Ground state of 4 logarithmic charges on the interval (−1, 2) beside 3 fixed charges

4 classical unit charges move on the interval (−1, 2), with the pair energy −ln|x − x′|. Each also has the energy U(x) = −ln|x + 1| − ln|x| − ln|x − 2|, from a charge 1 fixed at −1, a charge 1 fixed at 0 and a charge 1 fixed at 2. Find the lowest energy E₀, and how many charges lie on each side of 0.

Bounds, including the cost of any other n, are rounded outwards (lower ones down, upper ones up). Gaps come from the printed bounds.

With the order fixed, and the number n of charges left of 0, every term is convex, so the energy lies above its tangent plane and a stationary point is that sector's minimum. Following Stieltjes, let y = Π(x − x_i). The force on x_i from the other mobile charges is y″/(2y′), and must equal U′ = −1/(x + 1) − 1/x − 1/(x − 2). So (x³ − x² − 2x)y″ + (6x² − 4x − 4)y′ vanishes at all 4 zeros of y, and is a multiple of y. The leading power fixes the factor as 36x + λ, with λ still free.

Moving 36xy to the left leaves a tridiagonal eigenvalue problem for λ:
1 ↦ −36x
x ↦ −30x² − 4x − 4
x² ↦ −22x³ − 10x² − 12x
x³ ↦ −12x⁴ − 18x³ − 24x²
x⁴ ↦ −28x⁴ − 40x³
The leading minors of λ minus this matrix, by the three-term recursion, are
λ
λ² + 4λ − 144
λ³ + 14λ² − 464λ − 1440
λ⁴ + 32λ³ − 740λ² − 11904λ + 50112
λ⁵ + 60λ⁴ − 324λ³ − 39344λ² − 60480λ + 2094336

The last has 5 real roots. Each gives a y with a different n, as isolating its zeros in interval arithmetic shows, so every sector is covered. Σx and E use the unrounded zeros.
λ | Σx | zeros | n | E, at least
−52.646 | −2.054 | −0.89, −0.66, −0.377, −0.127 | 4 | 9.4915
−28.333 | −0.028 | −0.854, −0.554, −0.211, 1.591 | 3 | 2.4402
−9.053 | 1.579 | −0.8, −0.394, 1.068, 1.706 | 2 | −0.9796
6.627 | 2.886 | −0.711, 0.591, 1.247, 1.759 | 1 | −1.503824
23.405 | 4.284 | 0.299, 0.819, 1.368, 1.797 | 0 | 0.7641
Each sector attains its E, so −1.503824 ≤ E₀ ≤ −1.503823, with n = 1. Any other n costs at least 0.52 more. For n = 1, y ≈ x⁴ − 2.886x³ + 1.412x² + 1.526x − 0.9211.

Cluster bounds, for comparison. Averaging over all subsets of m charges, E is 12/(m(m − 1)) times the mean energy of a subset in the weaker field tU, with t = (m − 1)/3. The same equation gives a subset's minimum. The last column is the gap per pair, relative to the unit coupling.
m | t | best positions | minimum | factor | lower bound | gap
2 | 1/3 | −0.684, 1.575 | −0.81490 | 6 | −4.890 | 56%
3 | 2/3 | −0.704, 0.86, 1.703 | −1.38142 | 2 | −2.763 | 21%